Magnetization steps of spins 1 on a triangular prism

All 6 sites have spin s = 1. H = Σ J Sᵢ·Sⱼ over 9 bonds:
J = 2 on 1–2, 1–3, 2–3, 4–5, 4–6, 5–6
J = 1 on 1–4, 2–5, 3–6
Bound the lowest energy E(S) of each total spin. With M the total Sᶻ, which M are provably the ground state's in H − hM?

Bounds on E(S) are rounded outwards (lower ones down, upper ones up). Gaps, steps and percentages come from the printed numbers.

The polarized state has E(6) = 6×2 + 3×1 = 15. A magnon Σ uᵢS⁻ᵢ lowers this by ε if εuᵢ = Σⱼ J sⱼ(uᵢ − uⱼ). Here Σⱼ J sⱼ is 5 on every site, which leads to ε(ε − 2)(ε − 6)²(ε − 8)² = 0. The largest ε is 8 (2-fold). With each spin split into 2s spins 1/2, magnons are bosons whose hard cores and SᶻSᶻ repulsion (J > 0) only raise the energy, so E(6 − k) ≥ 15 − 8k, and ε is the saturation field. A mode with this ε has u = 1 on {1,5} and −1 on {2,4}, and 0 elsewhere.

For S = 3, split H − 5M into solvable pieces, whose minima add up to a lower bound. S(A) sums the spins on the sites A, and a ⊗ b → c gives the sizes of two spins and of their sum. M′ is a piece's own M:
  S₁·S₄ − M′ is least at 1 ⊗ 1 → 0: −2 − 1×0 = −2; likewise S₂·S₅ and S₃·S₆
  S(1,2,3)² − 4M′ is least at spin 1: 2 − 4×1 = −2; likewise S(4,5,6)²
The pieces' fields total 4 + 1 = 5 on every site. Subtract the squares' s(s+1) terms, 12. The sum is −3×2 − 2×2 − 12 = −22, so at M = S, E(S) ≥ −22 + 5S.

A moment bound minimizes ⟨H⟩ requiring only ⟨O†O⟩ ≥ 0 for spin polynomials O of a given degree (at degree 3, scalars and vectors on connected sites), and that S² acts as S(S+1) in the moments used. From degree 2 it also uses two facts about a sector's lowest state: ⟨[H, Sᵢ·Sⱼ×Sₖ]⟩ = 0, and ⟨[O, [H, O]]⟩ ≥ 0 for O = Σ c Sᵢ·Sⱼ. At S = 3 the sizes are 3 (<0.1 s), 20 (<0.1 s) and 68 (<0.1 s) moments. Certified bounds on E(S), with the pieces retuned for each S:
S | multiplets | magnons ≥ | pieces ≥ | degree 1 ≥ | degree 2 ≥ | degree 3 ≥ | trial ≤
5 | 5 | 7.000 | 7.000 | 1.999 | 6.672 | 6.995 | 7.000
4 | 15 | −1.000 | −1.000 | −4.667 | −0.257 | 0.036 | 0.172
3 | 29 | −9.000 | −7.000 | −10.001 | −5.827 | −5.527 | −5.372
2 | 40 | −17.000 | −12.000 | −14.001 | −10.042 | −9.696 | −9.526
1 | 36 | −25.000 | −15.000 | −16.667 | −12.843 | −12.452 | −12.319
0 | 15 | −33.000 | −18.000 | −18.001 | −14.235 | −13.798 | −13.797

Relative to the spectrum's width, about 15 + 13.797 = 28.797, the worst gaps to the trial energies are 67% for magnons (at S = 0), 15% for pieces (at S = 0), 17% for degree 1 (at S = 5), 1.8% for degree 2 (at S = 1) and 0.59% for degree 3 (at S = 2).

M = S is lowest wherever its trial energy − hS is below the lower bound − hS′ of every other spin S′. That proves these steps below saturation:
  M = 0 between h = 0 and −12.452 + 13.797 = 1.345
  M = 1 between h = −12.319 + 13.798 = 1.479 and −9.696 + 12.319 = 2.623
  M = 2 between h = −9.526 + 12.452 = 2.926 and −5.527 + 9.526 = 3.999
  M = 3 between h = −5.372 + 9.696 = 4.324 and 0.036 + 5.372 = 5.408
  M = 4 between h = 0.172 + 5.527 = 5.699 and 7 − 0.172 = 6.828
  M = 5 between h = 7 − 0.036 = 6.964 and 15 − 7 = 8
The widest of these, at M = 0, spans 17% of the saturation field.